Local energies of the spin-½ Ising trimerized chain with a field along x

Each cell n ∈ ℤ has spins aₙ, bₙ and cₙ of length ½ (ħ = 1), and

H = Σₙ [aᶻₙbᶻₙ + bᶻₙcᶻₙ + 0.5 cᶻₙaᶻₙ₊₁ − 0.25 (aˣₙ + bˣₙ + cˣₙ)].

Bound the ground-state energy per cell, e, by Barta's inequality with Jastrow functions.

Bounds are rounded outwards (lower ones down, upper ones and ⟨H⟩ up), but a fraction's decimal after ≈ is rounded to the nearest. Gaps come from the printed bounds.

No off-diagonal element in the z basis is positive. The ground state is then nonnegative, so for any ψ > 0, e is an average of the local energy Hψ/ψ per cell over configurations, and at least its minimum. A pattern lists the sites in the order a₁, b₁, c₁, a₂, … and repeats.

For ψ = 1 the local energy is 0.25 on ↑↑↑, −0.5 on ↑↑↓, −0.75 on ↑↓↑, −0.125 on ↑↑↑↑↑↓, −0.625 on ↑↑↓↑↓↑ and −1 on ↑↓↑↓↑↓, and a search of all patterns finds nothing lower than −1.

For ψ = Πₙ u^(2 (aᶻₙbᶻₙ + bᶻₙcᶻₙ + cᶻₙaᶻₙ₊₁)), lowering aᶻₙ multiplies ψ by u^(−2cᶻₙ₋₁ − 2bᶻₙ); lowering bᶻₙ, by u^(−2aᶻₙ − 2cᶻₙ); lowering cᶻₙ, by u^(−2bᶻₙ − 2aᶻₙ₊₁) (with the values before the move).

pattern | local energy | at u = 4/7
↑↑↑ | 0.625 − 0.375u⁻² | −0.5234
↑↑↓ | −0.375 − 0.125u² | −0.4158
↑↓↑ | −0.625 − 0.125u² | −0.6658
↑↑↑↑↑↓ | 0.125 − 0.1875u⁻² − 0.0625u² | −0.4696
↑↑↓↑↓↑ | −0.375 − 0.0625u⁻² − 0.1875u² | −0.6276
↑↓↑↓↑↓ | −0.625 − 0.375u² | −0.7474

Each piece of the local energy depends on at most three consecutive spins, so a configuration is a path through overlapping words, and the lowest is a cycle. The table shows a few, including the lowest from a search of them all, the pattern ↑↓↑↓↑↓, so e ≥ −293/392 ≈ −0.7474.

For ψ = Πₙ u^(2 (aᶻₙbᶻₙ + bᶻₙcᶻₙ)) v^(2 aᶻₙcᶻₙ) w^(2 (bᶻₙaᶻₙ₊₁ + cᶻₙbᶻₙ₊₁)) t^(2 cᶻₙaᶻₙ₊₁), lowering aᶻₙ multiplies ψ by u^(−2bᶻₙ) v^(−2cᶻₙ) w^(−2bᶻₙ₋₁) t^(−2cᶻₙ₋₁); lowering bᶻₙ, by u^(−2aᶻₙ − 2cᶻₙ) w^(−2cᶻₙ₋₁ − 2aᶻₙ₊₁); lowering cᶻₙ, by u^(−2bᶻₙ) v^(−2aᶻₙ) w^(−2bᶻₙ₊₁) t^(−2aᶻₙ₊₁).

pattern | local energy | at u = 6/11, v = 15/11, w = 4/3, t = 7/10
↑↑↑ | 0.625 − 0.125u⁻²w⁻² − 0.25u⁻¹v⁻¹w⁻¹t⁻¹ | 0.0286
↑↑↓ | −0.25 − 0.125(u⁻¹vw⁻¹t + uvwt) | −0.5008
↑↓↑ | −0.375 − 0.25uv⁻¹wt⁻¹ − 0.125u²w² | −0.6316
↑↑↑↑↑↓ | 0.25 − 0.0625(u⁻² + u⁻¹v⁻¹w⁻¹t⁻¹ + u⁻¹v⁻¹w⁻¹t + u⁻¹vw⁻¹t⁻¹ + w⁻² + uvwt) | −0.3402
↑↑↑↓↓↓ | 0.375 − 0.125u⁻²w² − 0.25u⁻¹v⁻¹wt | −0.6856
↑↑↓↓↓↑ | −0.125(u⁻¹vwt⁻¹ + uvw⁻¹t⁻¹) | −0.6949
↑↓↑↓↑↓ | −0.625 − 0.25uv⁻¹w⁻¹t − 0.125u²w⁻² | −0.69842

With words of five spins, the search finds no cycle below the pattern ↑↓↑↓↑↓, so e ≥ −0.6985.

A matrix-product state of bond dimension 8 gives e ≤ −0.68373. Each row below optimizes one factor for every product of z components of its type and of even degree. Distances count places in the order above. The factors printed above were simplified, so a row of the same type can do better. A gap is the distance to −0.68373 as a fraction of |e| ≈ 0.68373.

products | factors | e ≥ | gap | some lowest patterns | ⟨H⟩ in ψ | time
pairs, distance ≤ 1 | 3 | −0.729 | 6.6% | ↑↑↑, ↓↓↓, ↑↓↑↓↑↓ | −0.608 | 0.01 s
pairs, distance ≤ 2 | 6 | −0.698 | 2.1% | ↑↑↑↓↓↓, ↑↑↓↓↓↑, ↑↓↑↓↑↓ | −0.650 | 0.04 s
pairs, distance ≤ 3 | 9 | −0.6918 | 1.2% | ↑↓↑, ↑↓↑↓↑↓, ↑↑↑↓↑↑↑↓↑↑↑↓ | −0.656 | 0.05 s
pairs, distance ≤ 4 | 12 | −0.6901 | 0.93% | ↑↓↑, ↑↑↓↓↑↓, ↑↓↑↓↑↓ | −0.658 | 0.2 s
pairs, distance ≤ 5 | 15 | −0.6895 | 0.84% | ↑↓↑, ↓↑↓, ↑↑↑↓↑↓ | −0.662 | 0.3 s
pairs, distance ≤ 6 | 18 | −0.6890 | 0.77% | ↑↑↑↓↑↓, ↑↓↑↓↑↓, ↑↑↓↑↓↓↓↑↓↑↓↑ | not computed | 0.8 s
degree ≤ 4, distance ≤ 3 | 12 | −0.6887 | 0.73% | ↑↑↑, ↑↑↑↑↓↑, ↑↓↑↓↑↓ | −0.661 | 0.07 s
degree ≤ 4, distance ≤ 4 | 24 | −0.6860 | 0.33% | ↓↑↓, ↑↑↑↑↓↑, ↑↓↑↓↑↓ | −0.668 | 0.6 s

So local energies and that state give −0.6860 ≤ e ≤ −0.68373. The lower bound comes from the optimized factors of the row “degree ≤ 4, distance ≤ 4”, by a separate certificate that is not printed. For comparison, locally translation-invariant density matrices on seven spins give e ≥ −0.68417 (0.2 s), a gap of 0.00044, which is 5.2 times narrower than the 0.00227 of local energies. Altogether, with those density matrices, −0.68417 ≤ e ≤ −0.68373.